Free energy of a spin-3/2 Heisenberg cluster of six sites

Quantum spins a, b, c, d, e, f of size 3/2 have H = ΣJ S·S′ = a·e + b·e + c·e + e·f + 3 (b·c + b·d + c·d). With ħ and Boltzmann's constant 1, bound F = −T ln Z at T = 8.

Bounds are rounded outwards (lower ones down, upper ones up), and the gaps between them come from the printed numbers.

There are 4⁶ = 4096 states. With X = S(S + 1) = 15/4, the means mₙ of Hⁿ over them are m₁ = 0, m₂ = ΣJ²XX′/3 = (4×(15/4)² + 3×9×(15/4)²)/3 = 2325/16 and, with two triangles, bcd and bce, m₃ = (2/3)ΣΠ(JX) − ΣJ³XX′/6 = (2/3)(91125/64 + 10125/64) − (19125/16)/6 = 27375/32. Exact integer traces give the next ones as 12999585/256, 170318325/256.

Adding angular momenta, e·(a + b + c + f) ≥ −21/2 and 3 (b·c + b·d + c·d) ≥ −63/4, so H ≥ −105/4. Parallel spins give the ceiling 117/4.

Z/4096 is the mean over the spectrum of φ(x) = exp(−(1/8)x), whose derivatives alternate in sign. A Gauss, Radau or Lobatto rule replaces the spectrum by a few weighted nodes with the same first K moments. It fixes none, one or both of those two ends as nodes, and the others are the roots of an orthogonal polynomial. By Hermite's remainder it overestimates Z if it has a node at −105/4, and otherwise underestimates it.
K = 2: Radau gives (31/178) φ(−105/4) + (147/178) φ(155/28) ≈ 4.6342 + 0.4134, so F ≥ −79.494.
   Radau gives 0.854815 φ(−775/156) + (775/5338) φ(117/4) ≈ 1.59062 + 0.00375, so F ≤ −70.273.
K = 3: Lobatto gives 0.08848 φ(−105/4) + 0.8134 φ(−0.6739) + 0.09815 φ(117/4) ≈ 2.354 + 0.885 + 0.003, so F ≥ −75.952.
   Gauss, from the roots of 496x² − 2920x − 72075, gives 0.6186 φ(−9.465) + 0.3814 φ(15.35) ≈ 2.0195 + 0.0560, so F ≤ −72.383.
K = 4: Radau, from the roots of x² − 12.2582x − 110.044, gives 0.039153 φ(−105/4) + 0.68049 φ(−6.0204) + 0.2804 φ(18.28) ≈ 1.0418 + 1.4443 + 0.0285, so F ≥ −73.920.
   Radau, from the roots of x² + 3.326x − 99.54, gives 0.47293 φ(−11.778) + 0.4734 φ(8.452) + 0.05364 φ(117/4) ≈ 2.0615 + 0.1646 + 0.0014, so F ≤ −72.949.
K = 5: Lobatto, from the roots of x² − 2.957878x − 103.7758, gives 0.02145 φ(−105/4) + 0.567072 φ(−8.81490) + 0.37042 φ(11.773) + 0.04106 φ(117/4) ≈ 0.5708 + 1.7068 + 0.0850 + 0.0011, so F ≥ −73.424.
   Gauss, from the roots of x³ − 9.8284x² − 291.59x + 572.72, gives 0.327526 φ(−13.9730) + 0.5070 φ(1.869) + 0.1655 φ(21.93) ≈ 1.8784 + 0.4014 + 0.0107, so F ≤ −73.172.
K = 6: Radau, from the roots of x³ − 17.199x² − 201.25x + 1383.8, gives 0.01117 φ(−105/4) + 0.43561 φ(−11.333) + 0.4241 φ(5.243) + 0.1291 φ(23.29) ≈ 0.2972 + 1.7961 + 0.2202 + 0.0070, so F ≥ −73.277.
   Radau, from the roots of x³ + 1.07907x² − 255.308x − 513.015, gives 0.236022 φ(−15.4526) + 0.5014 φ(−2.025) + 0.2348 φ(16.40) + 0.02779 φ(117/4) ≈ 1.62864 + 0.64583 + 0.03023 + 0.00072, so F ≤ −73.224.

Twenty traces took 15 s. Gaps are relative to −T ln 4096 − F, which is 6.70 at the last row's midpoint.
K | F ≥ | F ≤ | gap
6 | −73.277 | −73.224 | 0.79%
7 | −73.250 | −73.239 | 0.16%
8 | −73.2438 | −73.2419 | 0.028%
9 | −73.24281 | −73.24249 | 0.0048%
10 | −73.242642 | −73.242595 | 0.00070%
11 | −73.2426169 | −73.2426106 | 9.4×10⁻⁵%
For the lower bound at K = 6, the bond-by-bond floor −195/4 gives −73.398, and the floor −23.96 from a certified diagonalization gives −73.269.

The susceptibility has χT = tr M²e^(−H/T)/Z, with M = ΣSᶻ. The same rules bound that trace, on the spectrum weighted by M², and it is divided by the opposite bound on Z. The mean of M² over all states is ΣX/3 = 15/2, that of M²H is (2/9)ΣJXX′ = 325/8, and higher powers of H give 44575/32, 2895475/128, 329195575/512, 29309131465/2048. With K = 12:
T | F ≥ | F ≤ | χT ≥ | χT ≤
32 | −268.289 | −268.288 | 6.381 | 6.382
16 | −137.007 | −137.006 | 5.542 | 5.543
8 | −73.243 | −73.242 | 4.449 | 4.450
4 | −43.527 | −43.525 | 3.320 | 3.322
2 | −30.91 | −30.78 | 2.24 | 2.63